Ground state of 34 particles with the Riesz repulsion 1/r² in a 2D harmonic trap

34 identical classical particles move in 2 dimensions, each with the energy U = ρ²/2 at distance ρ from the centre. Each of the 561 pairs adds v = 1/r², with r the straight-line distance. Enclose the lowest energy E₀ over all configurations.

Bounds are rounded outwards (lower ones down, upper ones up). Gaps come from the printed bounds.

The tangent in r² at r = 2.88 gives v ≥ 0.24112 − 0.014536r² (rounded outwards). As Σ_pairs r² ≤ 34 Σρ², each particle is left with U − 0.494224ρ² ≥ 0, and E₀ ≥ 135.2. A regular 34-gon at ρ = 3.13 has the distances 0.578, 1.15, 1.713, 2.261, 2.79, 3.295, 3.772, 4.217, 4.626, 4.996, 5.322, 5.604, 5.837, 6.021, 6.153, 6.233, 6.26. Unrounded, they give v = 3.00, 0.756, 0.341, 0.196, 0.128, 0.0921, 0.0703, 0.0562, 0.0467, 0.0401, 0.0353, 0.0318, 0.0293, 0.0276, 0.0264, 0.0257, 0.0255, with U = 4.8985, so E₀ ≤ 334.

The best of 600 numerical descents (3 mirror lines), with its particles grouped by ρ, and with distances and energies from the unrounded positions:
particles | ρ | azimuths φ (°) | nearest r | ΣU | Σv within
1 | 0 | – | 1.092 | 0 | 0
6 | 1.09 to 1.1 | 23 83 143 203 263 323 | 1.093 | 3.599 | 7.295
12 | 1.99 to 2.23 | 23 54 83 113 143 174 203 233 263 294 323 353 | 1.1 to 1.11 | 26.581 | 15.819
15 | 3.14 to 3.34 | 0 23 47 70 97 120 143 167 190 217 240 263 287 310 337 | 1.14 to 1.2 | 77.930 | 13.450
Pairs between rows add 5.002 (1 with 2), 2.741 (1 with 3), 1.447 (1 with 4), 22.368 (2 with 3), 9.813 (2 with 4), 30.176 (3 with 4). The total, verified and rounded up, gives E₀ ≤ 216.23.

Let K(x, x′) = Σ_m K_m(ρ, ρ′) cos m(φ − φ′). If each K_m is a positive semidefinite form in a few functions of ρ, then Σ_ij K, with i = j included, is a sum of squares. Subtracting it and sharing the one-body terms among the pairs gives E₀ ≥ 561 min [v − 2K(x, x′) + W(x) + W(x′)] with W = [U − K(x, x)]/33. With functions adapted to the trial configuration above, a semidefinite program picks K at sampled positions, and the minimum is then bounded rigorously on small cells, and far out by the growth of U. Its dual, the relaxed optimum, is a pair distribution that no configuration need have. The table gives its (uncertified) particle count and mean ρ in zones cut midway between the rows above. Gaps are relative to 34a|v′(a)| = 55.2, with a = 1.11 the median nearest distance.
functions for m = 0, 1, … | relaxed optimum | lower bound | gap | seconds
4 2 2 2 1 1 | 0.05 at 0.16, 9.36 at 0.91, 18.26 at 2.38, 6.33 at 3.17 | 184.8 | 57% | 6.6
5 3 3 3 2 2 1 1 1 | 0.64 at 0.36, 6.25 at 0.99, 11.22 at 1.98, 15.89 at 2.98 | 201.3 | 27% | 7.2
7 5 5 4 4 3 3 3 2 2 1 1 1 | 1.02 at 0.34, 4.91 at 1.02, 12.61 at 1.98, 15.46 at 3.14 | 213.31 | 5.3% | 8.9
9 8 7 7 6 6 5 5 4 4 3 3 3 2 2 2 1 1 1 | 1.02 at 0.06, 6.57 at 1.14, 11.36 at 2.13, 15.05 at 3.21 | 215.69 | 0.98% | 27
11 9 9 8 8 8 7 7 6 6 5 5 4 4 4 3 3 3 2 2 2 1 1 1 1 | 1.02 at 0.04, 6.12 at 1.11, 11.73 at 2.11, 15.13 at 3.21 | 215.80 | 0.78% | 54

A harmonic costs nothing on a thin ring where its own sum vanishes. On the trial's largest row, the unrounded angles give Σ_ij cos m(φ − φ′) = 0, 0, 0.15, 0, 0, 0.21, 0, 0, 0.46, 0, 0, 1.87, 0, 0 for m = 1 to 14. Most of the best kernel's gap of 0.43 is lost in passing from sampled positions to whole cells.

The number n of particles with ρ < 0.5625 is 1 in the trial and 1.02 in the best kernel's relaxed optimum. Once n is fixed, pairs with two, one or no particles there can have separate minima. For n = 1 a new kernel gives 33 × 0.38466 + 528 × 0.38469 ≥ 215.81. One more kernel is made for n = 0 and one for n = 2 to 34 together (154 s in all), and each n takes the best bound from any kernel, the earlier ones included:
n | E, at least
0 | 215.97
1 | 215.81
2 | 215.93
3 | 216.10
4 to 34 | 216.27
Bounds above 216.23 rule out all but n = 0 to 3 for a ground state. In all, 215.81 ≤ E₀ ≤ 216.23, a gap of 0.76% against the tangent's 147%.